A moment hierarchy for spins 1 on a rhombicuboctahedron

All 24 sites have spin s = 1. H = Σ J Sᵢ·Sⱼ over 48 bonds:
J = 1 on the path 1–2–…–24, 1–3, 1–5, 1–17, 2–10, 2–16, 3–9, 4–6, 4–8, 5–23, 6–22, 7–12, 7–21, 8–12, 9–11, 10–15, 11–14, 13–20, 13–21, 14–19, 15–19, 16–18, 17–23, 18–24, 20–24, 22–24
It has 2.8×10¹¹ states and 48 site symmetries. Enclose its ground-state energy E₀.

Bounds are rounded outwards (lower ones down, upper ones up). Gaps and percentages come from the printed bounds.

Luttinger–Tisza. The matrix J has det(x − J) = x⁴(x + 3)²(x + 1)⁶(x − 1)²(x − 3)³(x − 4)(x² + x − 4)³. Its lowest eigenvalue is −3 (2-fold), so J + μ ⪰ 0 for μ = 3. Then H + ½Σ μSᵢ² is a sum of squares, and E₀ ≥ −½Σ μ s(s+1) = −½(24×3×2) ≥ −72.000. With s² instead, unentangled states have ⟨H⟩ ≥ −36.000.

Or split H into solvable pieces and their symmetry images, and add up the minima. S(A) sums the spins on the sites A:
  0.5 S₁·S(2,3,5,17) ≥ −0.5×1×(4 + 1) = −2.5 [24 images]
Pairs in several pieces get their full J: 2×0.5 = 1 on 1–2, 1–5 (and pairs equivalent by symmetry). So E₀ ≥ −24×2.5 = −60. Luttinger–Tisza's optimum would make 0.5 S₁·S(2,3,5,17) ≈ −3.00, below its minimum.

Singlets on 1–17, 2–16, 3–4, 5–23, 6–22, 7–21, 8–12, 9–11, 10–15, 13–20, 14–19, 18–24 give E₀ ≤ −12×2 = −24.

Matrix-product states of spin 0 keeping 10, 30, 100 and 300 multiplets (47 s) certify E₀ ≤ −42.006, −44.207, −45.362 and −45.659. From below, minimize ⟨H⟩ over moments that obey ⟨O†O⟩ ≥ 0 for O in a growing span of operators, and two commutator conditions that any ground state meets. Quadratics are Sᵢ·Sⱼ, Sᵢ×Sⱼ and the symmetric traceless tensors SᵢᵃSⱼᵇ (also with i = j). Gaps are relative to the best trial energy, −45.659:
  the identity and the 24 spins, which is Luttinger–Tisza with the best μ (11 moments, <0.1 s): E₀ ≥ −72.000, gap 58%
  + quadratics on the 48 bonds (138 moments, 0.1 s): E₀ ≥ −47.938, gap 5.0%
  + quadratics on 132 pairs within distance 2 (542 moments, 0.7 s): E₀ ≥ −47.540, gap 4.1%
  + quadratics on all 276 pairs (899 moments, 5 s): E₀ ≥ −47.282, gap 3.6%
  + ⟨[H, Sᵢ·Sⱼ×Sₖ]⟩ = 0 (899 moments, 4 s): E₀ ≥ −47.270, gap 3.5%
  + ⟨[O†, [H, O]]⟩ ≥ 0 (899 moments, 11 s): E₀ ≥ −47.061, gap 3.1%
  + Sᵢ(Sⱼ·Sₖ) and Sᵢ·Sⱼ×Sₖ on connected sites (3694 moments, 47 s): E₀ ≥ −46.209, gap 1.2%
So −1.9254 ≤ E₀/24 ≤ −1.9024. Entanglement gains at least −36 + 45.659 = 9.659, and the enclosure's width, 0.55, is 5.7% of that.

The quadratics gain 24.718 in reaching −47.282. That bound falls to −49.268 (8% of the gain lost) without Sᵢ·Sⱼ, falls to −57.376 (41% of the gain lost) without Sᵢ×Sⱼ and barely changes without the tensors.

Uncertified mean ⟨Sᵢ·Sⱼ⟩ in the last relaxation (trial state in brackets), for 240 of the 276 pairs:
  distance 1: −0.620 (−0.595) on 24 pairs like 1–2, −1.305 (−1.307) on 24 pairs like 1–5
  distance 2: 0.482 (0.469) on 24 pairs like 1–4, 0.401 (0.385) on 48 pairs like 1–6, 0.930 (0.931) on 12 pairs like 1–23
  distance 3: −0.343 (−0.331) on 24 pairs like 1–7, −0.401 (−0.389) on 48 pairs like 1–8
  distance 4: 0.650 (0.618) on 24 pairs like 1–12
  distance 5: −0.646 (−0.619) on 12 pairs like 1–13
The pieces' gap of 31% arises as the trial state's unrounded correlations give 0.5 S₁·S(2,3,5,17) ≈ −1.90 against −2.5.

With ⟨H⟩ at most the trial energy, quadratics and commutators certify that in any ground state ⟨Sᵢ·Sⱼ⟩, averaged over the 24 pairs like 1–2, is in [−0.735, −0.52], out of [−2, 1]. Likewise S(S+1) ≤ 9.4, so the total spin is at most 2.